The mixture A₂B₂C in a three-dimensional trap, with Gaussian forces

Two bosons A of mass 4, two bosons B of mass 6 and one particle C of mass 3 move in ℝ³, each with p²/2m + ½mx² (ħ = ω = 1). A pair at distance r has V = exp(−r²) for AA, V = −exp(−r²) for AB, V = −2 exp(−r²) for AC, V = −exp(−r²) for BB and V = exp(−r²) for BC. E is the ground-state energy.

Bounds, including those on the pairs' levels, are rounded outwards (lower ones down, upper ones up). The gap and percentages come from the printed numbers.

The total mass is 8 + 12 + 3 = 23. Post's identity makes H − 3/2 a sum of pair terms ½wp² + ½kr² + V, with k = mm′/23 and w = (m + m′)²/(23mm′). Bazley's projection certifies their levels.
pair | number | k | w | √(wk) | first order | level ≥
AA | 1 | 16/23 | 4/23 | 0.3478 | 0.5217 + 0.5443 | 0.9794
AB | 4 | 24/23 | 25/138 | 0.4348 | 0.6522 − 0.5931 | 0.0117
AC | 2 | 12/23 | 49/276 | 0.3043 | 0.4565 − 1.0039 | −0.8035
BB | 1 | 36/23 | 4/23 | 0.5217 | 0.7826 − 0.6495 | 0.0989
BC | 2 | 18/23 | 9/46 | 0.3913 | 0.5870 + 0.5443 | 1.0548
So E ≥ 1.5 + 0.9794 + 4 × 0.0117 − 2 × 0.8035 + 0.0989 + 2 × 1.0548 = 3.1277.

The internal kinetic energy of A₂ and B₂ can be reshared, since any normalized mix of pᵢ − P/N, pⱼ − P′/N′ and two species' relative momentum is conjugate to r, with P and P′ their total momenta. A share s from N bosons of total mass M gives like pairs w = 4s/M, and n unlike pairs √w = Σ√(s(N − 1)²/Mn) + √((M + M′)²/23MM′n). A gives 0.04 (was 8/23) to AA, 0.592 (was 12/23) to AB and 0.368 (was 3/23) to AC; B gives 0.421 (was 8/23) to AB, 0.548 (was 12/23) to BB and 0.031 (was 3/23) to BC (0.60 s to optimize).
pair | w, rounded down | √(wk) | first order | level ≥
AA | 0.04 × 1/2 ≥ 0.020000 | 0.11795 | 0.1769 + 0.7906 | 0.7971
AB | [√(0.592 × 1/32) + √(0.421 × 1/48) + √(25/552)]² ≥ 0.19578 | 0.4520 | 0.6780 − 0.5829 | 0.0481
AC | [√(0.368 × 1/16) + √(121/1104)]² ≥ 0.23301 | 0.34867 | 0.5230 − 0.9282 | −0.6534
BB | 0.548 × 1/3 ≥ 0.18266 | 0.534699 | 0.8020 − 0.6435 | 0.1243
BC | [√(0.031 × 1/24) + √(25/184)]² ≥ 0.16365 | 0.35787 | 0.5368 + 0.5684 | 1.0229
Now E ≥ 1.5 + 0.7971 + 4 × 0.0481 − 2 × 0.6534 + 0.1243 + 2 × 1.0229 = 3.3528.

From above take exp(−½Σar²), with a = 0.44 for AA, 1.4 for AB, 1.2 for AC, 2.1 for BB and 0.49 for BC. A pair has ⟨r²⟩ = (3/2)R and ⟨exp(−r²)⟩ = (1 + R)^(−3/2), where R is its resistance in a network of conductances a. Modes within A have stiffness 2 × 0.44 + 2 × 1.4 + 1 × 1.2 = 4.88 and within B have stiffness 2 × 1.4 + 2 × 2.1 + 1 × 0.49 = 7.49. Energies are rounded up.
pair | R | (3/4)a(1/m + 1/m′) | (3/4)kR | ⟨V⟩ | all such pairs
AA | 2/4.88 ≈ 0.4098 | 0.1650 | 0.2139 | 0.5974 | 0.9763
AB | (1/2)/4.88 + (1/2)/7.49 + 1/6.296 ≈ 0.32805 | 0.4375 | 0.2568 | −0.6533 | 0.1640
AC | (1/2)/4.88 + 1/3.234 ≈ 0.41167 | 0.5250 | 0.1611 | −1.1924 | −1.0126
BB | 2/7.49 ≈ 0.2670 | 0.5250 | 0.3135 | −0.7011 | 0.1374
BC | (1/2)/7.49 + 1/2.660 ≈ 0.4427 | 0.1838 | 0.2599 | 0.5771 | 2.0416
With the centre of mass, E ≤ 3.8067.

So 3.3528 ≤ E ≤ 3.8067. The gap 0.4539 is 6.1% of the trial state's Σ|⟨V⟩| = 7.45, and resharing closed 33% of Post's. Gaussians of the unrounded widths overshoot the reshared levels by totals of 0.0508 for AA, 0.0120 for AB, 0.0932 for AC, 0.0012 for BB and 0.1827 for BC, leaving 0.1140 for the trial state's extra kinetic energy and rounding. Attraction wins, as E is below the free 7.5. Without the trap this state has internal energy −0.089 or less, so some of the atoms bind by themselves.

Changing only AB gives:
V for AB | A's share to AB | Post | reshared | upper
exp(−r²) | 0.225 | 7.805 | 8.131 | 8.540
−0.5 exp(−r²) | 0.52 | 4.452 | 4.665 | 5.089
−2 exp(−r²) | 0.693 | 0.291 | 0.585 | 1.095